Proving the ground-state spin of two spin-1 ions joined by two ligands at 90° as the hopping varies

The cluster has eight orbitals and 12 electrons, with model parameters in eV:
- ions A and B: orbitals d₁ and d₂ at ε = −5.4; U = 5, J = 0.8
- ligands L and M: orbitals x and y at ε = −6; U = 4, J = 1.2
Each atom has Σ εᵢnᵢ + U Σ nᵢ↑nᵢ↓, plus Kanamori's (U − 5J/2)nᵢnⱼ − 2J Sᵢ·Sⱼ + J(c†ᵢ↑c†ᵢ↓cⱼ↓cⱼ↑ + h.c.) for each pair of its orbitals. The hopping −t Σσ (c†ᵢσ cⱼσ + h.c.) has t = 0.71 for A(d₁)–L(x), A(d₁)–L(y), B(d₁)–L(y), A(d₁)–M(x), A(d₁)–M(y) and B(d₁)–M(y); t = −0.71 for B(d₁)–L(x) and B(d₁)–M(x).

Let H(λ) be this Hamiltonian with every hopping multiplied by λ. E(S) is the finite model's lowest energy with 12 electrons and total spin S. Which spin is lowest at each point of 1.6 ≤ λ ≤ 2.4?

Lower bounds are rounded down, intervals where the spin is proved are rounded inwards, and those that contain a crossing outwards. Percentages come from the printed intervals.

Values on a grid prove nothing in between, but each E is a minimum of functions linear in λ, and so is concave. It therefore lies above the chord through any two lower bounds, between their points, and below the straight line ⟨H(λ)⟩ of any one trial state, whose slope is that state's hopping energy per unit λ. The lower bounds below come from verified Cholesky factorizations (the numbers of multiplets are 336 for S = 0, 378 for S = 1 and 70 for S = 2; 0.3 s in all), and the lines from the lowest state at each point, rounded upwards.

λ | E(0) ≥ | line above E(0) | E(1) ≥ | line above E(1) | E(2) ≥ | line above E(2)
1.6 | −42.8032 | −39.0872 − 2.3224λ | −42.8143 | −39.077 − 2.3357λ | −42.8354 | −39.0599 − 2.3596λ
1.7 | −43.0376 | −39.0172 − 2.3649λ | −43.0501 | −39.0069 − 2.3782λ | −43.0735 | −38.9901 − 2.4019λ
1.75 | −43.1564 | −38.9837 − 2.3842λ | −43.1766 | −36.8088 − 3.6386λ | −43.1941 | −38.9569 − 2.4212λ
1.785 | −43.2960 | −34.5943 − 4.8748λ | −43.3042 | −36.7817 − 3.654λ | −43.2791 | −38.9343 − 2.434λ
1.8 | −43.3692 | −34.5807 − 4.8824λ | −43.3591 | −36.7703 − 3.6603λ | −43.3156 | −38.9248 − 2.4393λ
2.4 | −46.3732 | −34.1098 − 5.1097λ | −45.6175 | −36.3798 − 3.849λ | −44.8299 | −38.6112 − 2.591λ

The lines above E(0) from λ = 1.8 and 2.4 meet at λ ≈ 2.0717, at a height of −44.6956. The nearest rival chord, under E(1), is at −44.3818 there and clears both ends too, so S = 0 on that whole interval. Between λ = 1.75 and 1.785, the chord under E(1) minus the line −38.9569 − 2.4212λ above E(2) goes from 0.0174 to −0.025458, which gives S = 2 from 1.75 up to 1.76420. Between λ = 1.785 and 1.75, the chord under E(2) minus the line −36.7817 − 3.654λ above E(1) goes from 0.02499 to −0.0179, which gives S = 1 from 1.785 down to 1.76461. Between λ = 1.8 and 1.785, the chord under E(1) minus the line −34.5807 − 4.8824λ above E(0) goes from 0.00992 to −0.008416, which gives S = 0 from 1.8 down to 1.79189. The points were chosen one at a time, each near the middle of a long stretch that was still open. Using every interval's chords and the lines from its two ends, they decide this much:

point added | proved | share of the range left open
1.6 and 2.4 | S = 2 on (1.6, 1.615); S = 0 on (1.93, 2.4) | 39%
1.8 | S = 2 on (1.6, 1.657); S = 0 on (1.796, 2.4) | 17%
1.7 | S = 2 on (1.6, 1.733); S = 0 on (1.795, 2.4) | 7.8%
1.75 | S = 2 on (1.6, 1.764); S = 1 on (1.765, 1.782); S = 0 on (1.792, 2.4) | 1.4%
1.785 | S = 2 on (1.6, 1.7642); S = 1 on (1.76461, 1.79159); S = 0 on (1.79189, 2.4) | 0.089%

The quintet and the triplet cross somewhere in 1.76420 ≤ λ ≤ 1.76461. At λ = 1.75 their lines' slopes are −2.4212 and −3.6386, so raising λ favours the triplet. The triplet and the singlet cross somewhere in 1.79159 ≤ λ ≤ 1.79189. At λ = 1.785 their lines' slopes are −3.654 and −4.8748, so raising λ favours the singlet.